Ising model on the stuffed honeycomb lattice, with J₁, J₁′, J₂ and J₃′

The infinite stuffed honeycomb lattice consists of the integer points (x, y), of type A where x − y is divisible by 3 and B elsewhere, with metric R² = x² + xy + y². Each site has a spin σ = ±1, and H = Σ J σᵢσⱼ, counting each pair once, with couplings labelled by symmetry class.

class | R² | example | pairs per site
1 | 1 | (0,0) to (1,0), A–B | 2
1′ | 1 | (1,0) to (0,1), B–B | 1
2 | 3 | (2,0) to (0,1), B–B | 2
3′ | 4 | (−1,0) to (1,0), B–B | 1

Bound the ground-state energy per site, E₀, for (J₁, J₁′, J₂, J₃′) = (−3, −1, 1, 2), (3, −1, 2, 1), (12, 9, 1, 2), (−5, 1, 3, −1) and (4, 2, 2, −1).

With spatial averages C = ⟨σᵢσⱼ⟩, the energy per site is E = 2J₁C₁ + J₁′C₁′ + 2J₂C₂ + J₃′C₃′. An inequality that holds in every state of a small cluster can be averaged over all the cluster's symmetry images. That makes it a linear constraint on these moments in any configuration, periodic or not. Below, a, b, c, … are the values on a cluster's sites, in order, and brackets give the classes of their pairs. Each step adds a constraint that the last optimum violates, and minimizes E again. The steps were picked from a wider search, with the final certificate known.

For (−3, −1, 1, 2), E = −6C₁ − C₁′ + 2C₂ + 2C₃′. Term by term, E ≥ −11 at the moments (C₁, C₁′, C₂, C₃′) = (1, 1, −1, −1).
On the straight row a (−1,0), b (0,0), c (1,0) [ab, bc in class 1; ac in 3′], ⟨(a−b+c)²⟩ = 3 − 4C₁ + 2C₃′ ≥ 1, as the sum is odd, so L₁ = 1 − 2C₁ + C₃′ ≥ 0. It was −2 at the last optimum; now linear programming gives E ≥ −7 at (1, 1, −1, 1).
On the triangle a (−1,0), b (0,0), c (0,1) [ab, bc in 1; ac in 2], (a−b+c)² ≥ 1 gives L₂ = 1 − 2C₁ + C₂ ≥ 0. It was −2; now E ≥ −5 at (0, 1, −1, −1).
On (1,0), (2,0), (0,1) [ab, ac in 1′; bc in 2], (b+c−a)² ≥ 1 gives L₃ = 1 − 2C₁′ + C₂ ≥ 0. It was −2; now E ≥ −4 at (0, 0, −1, −1).
On (2,0), (0,1), (1,2) [all pairs in class 2], (a+b+c)² ≥ 1 gives L₄ = 1 + 3C₂ ≥ 0. It was −2; now E ≥ −11/3 at (1/3, 1/3, −1/3, −1/3).
The certificate is E + 11/3 = 2L₁ + L₂ + (1/2)L₃ + (1/6)L₄, in which no term is negative. From above, a search of periodic cells suggests σ = −1 only where y ≡ 0, 1 mod 4 (12-site cell). Per cell 8 of 24, 4 of 12, 16 of 24 and 8 of 12 pairs are antiparallel, which matches the optimum, so E₀ = −11/3.
Relative to the ordering energy (a uniformly random configuration’s energy minus this one’s), 11/3, the gap went 200%, 91%, 36%, 9.1%, 0, and dropping one constraint reopens it to 91% (L₁), 36% (L₂), 18% (L₃) or 9.1% (L₄). For general couplings the multipliers are J₃′ on L₁, −J₁ − J₃′ on L₂, −J₁′/2 on L₃ and (2J₁ + J₁′ + 4J₂ + 2J₃′)/6 on L₄. Varying J₁′ alone, the proof holds for −2 ≤ J₁′ ≤ 0. Below −2 the structure is beaten by σ = +1 everywhere, with moments (1, 1, 1, 1).

For (3, −1, 2, 1), E = 6C₁ − C₁′ + 4C₂ + C₃′. With L₁ to L₄, E ≥ −26/3 at (−1, 1/3, −1/3, −1).
On the sites of L₂, (a+b+c)² ≥ 1 gives L₅ = 1 + 2C₁ + C₂ ≥ 0. It was −4/3; now E ≥ −14/3 at (−1/3, 1/3, −1/3, −1).
On the sites of L₁, (a+b+c)² ≥ 1 gives L₆ = 1 + 2C₁ + C₃′ ≥ 0. It was −2/3; now E ≥ −4 at (−1/3, 1/3, −1/3, −1/3).
The certificate is E + 4 = (1/2)L₃ + (1/2)L₄ + 2L₅ + L₆. Take σ = −1 only where 4x − y ≡ 0, 1, 2, 3, 5, 10 mod 12 (12-site cell). Per cell 16 of 24, 4 of 12, 16 of 24 and 8 of 12 pairs are antiparallel, which matches the optimum, so E₀ = −4.
Relative to the ordering energy, 4, the gap went 117%, 17%, 0, and dropping one constraint reopens it to 17% (L₃), 25% (L₄), 67% (L₅) or 17% (L₆). As C₁ = −1/3 − (1/6)L₄ + (1/2)L₅, any configuration within ε of E₀ has −1/3 − (1/3)ε ≤ C₁ ≤ −1/3 + (1/4)ε.

For (12, 9, 1, 2), E = 24C₁ + 9C₁′ + 2C₂ + 2C₃′. With L₁ to L₆, E ≥ −29 at (−1, −1, 1, 1).
On (0,0), (1,0), (0,1) [ab, ac in 1; bc in 1′], (a+b+c)² ≥ 1 gives L₇ = 1 + 2C₁ + C₁′ ≥ 0. It was −2; now E ≥ −37/3 at (−1/3, −1/3, −1/3, −1/3).
On a (1,−1), b (−1,0), c (0,0), d (1,0), e (0,1) [ac, bc, cd, ce in 1; ad, de in 1′; ab, ae, be in 2; bd in 3′], ⟨(a+b+c+d+e)²⟩ = 5 + 8C₁ + 4C₁′ + 6C₂ + 2C₃′ ≥ 1, so L₈ = 2 + 4C₁ + 2C₁′ + 3C₂ + C₃′ ≥ 0. It was −4/3; now E ≥ −12 at (−1/2, 0, 0, 0).
On a (1,0), b (2,0), c (0,1), d (1,1), e (2,1), f (0,2) [ad, bd, cd, de, df in 1; ab, ac, be, cf in 1′; ae, af, bc, ef in 2; bf, ce in 3′], ⟨(a+b+c+2d+e+f)²⟩ = 9 + 20C₁ + 8C₁′ + 8C₂ + 4C₃′ ≥ 1, so L₉ = 2 + 5C₁ + 2C₁′ + 2C₂ + C₃′ ≥ 0. It was −1/2; now E ≥ −59/5 at (−3/5, 1/5, 1/5, 1/5).
On the centred hexagon a (1,0), b (2,0), c (0,1), d (1,1), e (2,1), f (0,2), g (1,2) [ad, bd, cd, de, df, dg in 1; ab, ac, be, cf, eg, fg in 1′; ae, af, bc, bg, cg, ef in 2; ag, bf, ce in 3′], ⟨(a+b+c+3d+e+f+g)²⟩ = 15 + 36C₁ + 12C₁′ + 12C₂ + 6C₃′ ≥ 1, so L₁₀ = 7 + 18C₁ + 6C₁′ + 6C₂ + 3C₃′ ≥ 0. It was −4/5; now E ≥ −35/3 at (−2/3, 1/3, 1/3, 1/3).
The certificate is E + 35/3 = L₅ + (3/2)L₆ + 8L₇ + (1/6)L₁₀. Take σ = +1 only at (0,0), (1,0), (1,1), (2,2), with periods (3,0), (0,3) (9-site √3×√3 cell). Per cell 15 of 18, 3 of 9, 6 of 18 and 3 of 9 pairs are antiparallel, which matches the optimum, so E₀ = −35/3.
Relative to the ordering energy, 35/3, the gap went 149%, 5.7%, 2.9%, 1.1%, 0, and dropping one constraint reopens it to 2.9% (L₅), 17% (L₆), 57% (L₇) or 1.1% (L₁₀). The simpler choice of σ = −1 only where x − y ≡ 0, 1, 3 mod 6 (6-site cell) has moments (−1/2, 0, 1/3, 0), so the certificate's nonzero term is L₅ = 1/3, and it lies 1/3 above the lower bound.

For (−5, 1, 3, −1), E = −10C₁ + C₁′ + 6C₂ − C₃′. With L₁ to L₁₀, E ≥ −22/3 at (1/3, −1, −1/3, 1).
On the sites of L₃, (a+b+c)² ≥ 1 gives L₁₁ = 1 + 2C₁′ + C₂ ≥ 0. It was −4/3; now E ≥ −20/3 at (1/3, −1/3, −1/3, 1).
The certificate is E + 20/3 = 5L₂ + (1/6)L₄ + (1/2)L₁₁ + (1 − C₃′). Take σ = −1 only where x − y ≡ 0, 1, 5 mod 6 (6-site cell). Per cell 4 of 12, 4 of 6, 8 of 12 and 0 of 6 pairs are antiparallel, which matches the optimum, so E₀ = −20/3.
Relative to the ordering energy, 20/3, the gap went 10%, 0, and dropping one constraint reopens it to 100% (L₂), 5.0% (L₄) or 10% (L₁₁). For general couplings the multipliers are −J₁ on L₂, (2J₁ − J₁′ + 4J₂)/6 on L₄, J₁′/2 on L₁₁ and −J₃′ on (1 − C₃′). Varying J₂ alone, the proof holds for J₂ ≥ 11/4.

For (4, 2, 2, −1), E = 8C₁ + 2C₁′ + 4C₂ − C₃′. With L₁ to L₁₁, E ≥ −17/3 at (−1/3, −1/3, −1/3, 1).
The certificate is E + 17/3 = (2/3)L₄ + 2L₅ + 2L₇ + (1 − C₃′). Take σ = −1 only where x + y ≡ 0 mod 2 (6-site cell). Per cell 8 of 12, 4 of 6, 8 of 12 and 0 of 6 pairs are antiparallel, which matches the optimum, so E₀ = −17/3.
Relative to the ordering energy, 17/3, dropping one constraint reopens the gap to 7.8% (L₅). Dropping just L₄ or L₇ costs nothing. The simpler choice of σ = −1 on type A and σ = +1 on type B has moments (−1, 1, 1, 1), so the certificate's nonzero term is L₄ = 4, and it lies (2/3)·4 = 8/3 above the lower bound.

The searches whose results were kept took 0.6 s.